Onsager's bound for 32 line charges in a quartic trap

32 classical line charges (or point vortices) move in a plane, each of charge q = 1. A pair at distance r has the energy −qq′ ln r, and the trap gives each particle ρ⁴/4 + 4ρ²/2, where ρ is its distance from the centre. Enclose the lowest energy E₀.

Bounds are rounded outwards (lower ones down, upper ones up). Gaps come from the printed bounds.

Onsager's idea is to smear each charge over a disc of radius a. By Newton's theorem that can only lower the repulsions, and it adds the self-energy q²(1/8 − ½ ln a). The result is a charged fluid, whose energy is convex in its density, so it can't lie below the fluid's equilibrium.

Averaging over the disc takes ρ² to ρ² + (1/2)a² and ρ⁴ to ρ⁴ + 2a²ρ² + (1/3)a⁴. With a = 0.34 (the best in a scan by steps of 0.01), a disc in the well W = ρ⁴/4 + 3.8844ρ²/2 thus has the true trap energy plus 0.11337. In equilibrium Gauss's law puts the charge y = ρW′ = ρ⁴ + 3.8844ρ² within ρ, so the fluid runs from ρ = 0 to R = 2.00967, where y = 32. Its energy ∫ (−y ln ρ + W) dy is the rise of 0.1875ρ⁸ + 2.2659ρ⁶ + 5.65821ρ⁴ between them, less 512 ln R, which is −65.901 with the unrounded edges and coefficients. Correcting 32 trap energies, and removing 32 self-energies of 0.66440, gives E₀ ≥ −90.790. These other radii do worse:
a | coefficient of ρ²/2 | outer edge | self-energy | lower bound
0.04 | 3.9984 | 2 | 1.7344 | −117.18
0.14 | 3.9804 | 2.002 | 1.1081 | −98.38
0.24 | 3.9424 | 2.005 | 0.8386 | −92.38
0.44 | 3.8064 | 2.016 | 0.5355 | −92.00
0.54 | 3.7084 | 2.025 | 0.4331 | −95.36
0.74 | 3.4524 | 2.047 | 0.2756 | −107.37
In every row, the inner edge is 0.

The best of 300 numerical descents gives −90.790 ≤ E₀ ≤ −90.292. Its particles lie at these ρ:
fluid | crystal | 2a | median distance to the nearest particle
0.00–2.01 | 3 at 0.50–0.51, 10 at 1.12–1.23, 19 at 1.74–1.79 | 0.68 | 0.57

Overlapping discs account for 7.5% of the gap (uncertified, from unrounded values): 35 pairs within 0.68, the closest at 0.56. The rest is the smeared crystal's energy above the fluid's. Relative to Σq² = 32, the gap is 1.6%.